Is there a gap in a weighted Motzkin chain?

Each site of an infinite chain has the states |0⟩, |u⟩, |d⟩, and H = Σhᵢ, where hᵢ acts on 2 consecutive sites as P₁ + P₂ + P₃, with orthogonal projectors on
P₁: |0u⟩ − |u0⟩
P₂: 2|d0⟩ − 3|0d⟩
P₃: |00⟩ − 3|ud⟩
Bound Δ, the infimum of the positive spectrum over all finite defects and domain walls between zero-energy states.

Lower bounds on the levels εₘ are rounded down.

The moves conserve the count N(u) − N(d). Up to period 3, the repeating patterns on which no term acts are u and d.

On 3 sites, h₁+h₂ splits the strings on which it acts into connected classes:
000 0ud u0d ud0: [[26,−39,0,−39], [−39,182,−65,0], [0,−65,155,−60], [−39,0,−60,157]]/130, characteristic polynomial 2600x⁴ − 10400x³ + 12784x² − 4768x + 9, eigenvalues 0.00190, 0.705, 1.29, 2.00
00u 0u0 u00 uud udu: [[6,−5,0,0,−3], [−5,10,−5,0,0], [0,−5,6,−3,0], [0,0,−3,9,0], [−3,0,0,0,9]]/10, characteristic polynomial x(20x² − 30x + 9)(20x² − 50x + 29), eigenvalues 0, (15 − 3√5)/20, (25 − 3√5)/20, (15 + 3√5)/20, (25 + 3√5)/20
00d 0d0 udd d00 dud: [[103,−60,−39,0,0], [−60,130,0,−60,0], [−39,0,117,0,0], [0,−60,0,53,−39], [0,0,0,−39,117]]/130, characteristic polynomial x(8450x⁴ − 33800x³ + 48055x² − 28510x + 5823), eigenvalues 0, 0.447, 0.917, 1.08, 1.55
0uu u0u uu0: [[1,−1,0], [−1,2,−1], [0,−1,1]]/2, eigenvalues 0, 1/2, 3/2
0du d0u du0: [[18,−12,0], [−12,21,−13], [0,−13,13]]/26, characteristic polynomial x(13x² − 26x + 11), eigenvalues 0, (13 − √26)/13, (13 + √26)/13
0dd d0d dd0: [[9,−6,0], [−6,13,−6], [0,−6,4]]/13, eigenvalues 0, 7/13, 19/13

Lower bounds. Let εₘ be the least nonzero level of m consecutive terms with open ends. Terms more than 1 apart commute, so their products are ≥ 0, and ‖h‖ ≤ 1. Squaring the block and adding its translates, as Knabe did, then gives Δ ≥ (mεₘ − 1)/(m − 1), which no length below makes positive. A semidefinite program also looks for a γ for which H² − γH splits into positive m-term pieces and positive distant products, so Δ ≥ γ.
m | largest matrix | εₘ ≥ | in the class of | unknowns in the program | γ | seconds
2 | 5 | 0.00189 | 000 | 3 | fails (≈ −0.52) | 0.02
3 | 12 | 0.00106 | 000u | 39 | fails (≈ −0.068) | 0.06
4 | 30 | 0.000673 | 000uu | 333 | fails (≈ −0.017) | 0.2
5 | 76 | 0.000464 | 000uuu | – | not run | 0.07
6 | 196 | 0.000338 | 000uuuu | – | not run | 0.2

Upper bounds. H maps a finite defect in such patterns only to other shapes and positions of it, and any positive level among these is at least Δ (z is the Bloch phase per step, tried at ±1). A search of hundreds of defects for low levels gave these examples:
- …ddd 0 ddd… only hops, in steps of 1. On it 13H = 13 − 6z − 6z⁻¹. At z = 1 this is 1/13.
- …uuu 0 uuu… only hops, in steps of 1. On it 2H = 2 − z − z⁻¹. Its rank is 0 at z = 1 but 1 at z = −1. So a band rises continuously from zero, as about 0.50 times the squared change in wave number.

Hence Δ = 0, and no block of any length could give a positive bound.